Random isotopes in a harmonic three-dimensional Lieb lattice: the zero-point energy

Atoms of mass 1 on the infinite three-dimensional Lieb lattice (A sites at the corners of cubes and B sites on their edges) have one displacement x each. An A site (1/4 of all) has 6 neighbours, and a B site has 2 neighbours. A bond costs ½K(x_i − x_j)², with K = 1, and each site has a tether 2x². Independently, with probability 1/2, each B atom has its mass multiplied by 2.
Bound the quantum ground-state energy per atom, e, with ħ = 1.

Bounds and ranges, including those in percent, are rounded outwards (lower ends down, upper ends up). Gaps and other percentages come from the printed bounds.

Let ξ = 1 or 1/2 be the factor on a B atom's inverse mass, so that ξ_k = ⟨ξᵏ⟩ = 3/4, 5/8, 9/16, 17/32. With D the force-constant matrix in mass-weighted coordinates, e = ½ tr √D per atom. This is 1.3048797 to 1.3048798 if every ξ = 1, and 1.0375403 to 1.0375404 if every ξ = 1/2. It is jointly concave in the ξ's and, as a trace norm, jointly convex in their square roots. By Jensen's inequality, the uniform crystal with ξ = 3/4 gives e ≤ 1.182537, and that with ξ = 0.7285 ≤ ⟨√ξ⟩² gives e ≥ 1.171123. With Φ the force constants, D has the spectrum of D′ = √Φ M⁻¹ √Φ, which is linear in the ξ's. Raising one ξ lowers D′^(−1/2), and with it the slope of e in any other, so e is also concave in the probability. Two pure domains thus give e ≥ 1/2 × 1.3048797 + 1/2 × 1.0375403 ≥ 1.171210.

At most μ₀ = 1 mode per atom can have ω > 0. The moments μ_k = tr Dᵏ per atom are sums over closed walks on the atoms. Staying has the weight 10/m on A and 6/m on B, and stepping along a bond −K/m. Using one B atom j times brings a factor ξ_j:
μ₁ = 5/2 + (9/2)ξ₁ = 47/8
μ₂ = 25 + 3ξ₁ + 27ξ₂ = 353/8
μ₃ = 250 + 45ξ₁ + 27ξ₂ + 162ξ₃ = 1567/4
μ₄ = 2500 + 600ξ₁ + 366ξ₂ + 15ξ₁² + 216ξ₃ + 972ξ₄ = 61201/16

Now 2e sums ω over the modes, and μ_k sums ω²ᵏ. By Hölder's inequality, e ≤ ½√(μ₀μ₁) ≤ 1.2120 and e ≥ ½√(μ₁³/μ₂) ≥ 1.0718. Polynomials that are nonnegative for ω ≥ 0 and have no odd power beyond ω, summed over the modes, do better:
(ω − 2)²(ω − 3)²(ω² + 10ω + 31) = ω⁶ − 32ω⁴ + 583ω² − 1500ω + 1116 ≥ 0, so 3000e ≤ 1116μ₀ + 583μ₁ − 32μ₂ + μ₃, or e ≤ 1.1737.
ω(ω − 2)²(ω − 3)²(31ω³ + 310ω² + 1111ω + 1500) = 31ω⁸ − 842ω⁶ + 8623ω⁴ − 50004ω² + 54000ω ≥ 0, so 108000e ≥ 50004μ₁ − 8623μ₂ + 842μ₃ − 31μ₄, or e ≥ 1.1533.

Such polynomials with n double roots need the moments up to μ_2n, and the best roots are Gauss nodes. The moments are exact, from an expansion in the fluctuations of ξ with the listed number of terms.
n | μ_2n/μ_(2n−1) | terms | e ≥ | e ≤ | gap/upper bound | seconds from n − 1 to n
2 | 9.76 | 122 | 1.1611 | 1.1731 | 1.0% | 0.003
3 | 10.5 | 495 | 1.17069 | 1.17125 | 0.048% | 0.004
4 | 10.8 | 1941 | 1.171167 | 1.171216 | 0.0042% | 0.008
5 | 10.9 | 6960 | 1.171206 | 1.171212 | 0.00051% | 0.02
The moments haven't caught up with the lower bound from uniform crystals, and 1.171210 ≤ e ≤ 1.171212.

The random mixture lies at most 0.00018% above two pure domains. At other probabilities, with n = 9:
probability | μ₁ | μ₂ | e ≥ | e ≤ | excess over domains
0.1 | 6.775 | 52.825 | 1.278146 | 1.278147 | 0.00001% to 0.00010%
0.25 | 6.4375 | 49.5625 | 1.238046 | 1.238047 | 0.00008% to 0.00018%
0.75 | 5.3125 | 38.6875 | 1.104376 | 1.104377 | 0.00006% to 0.00017%
0.9 | 4.975 | 35.425 | 1.064274 | 1.064275 | at most 0.000072%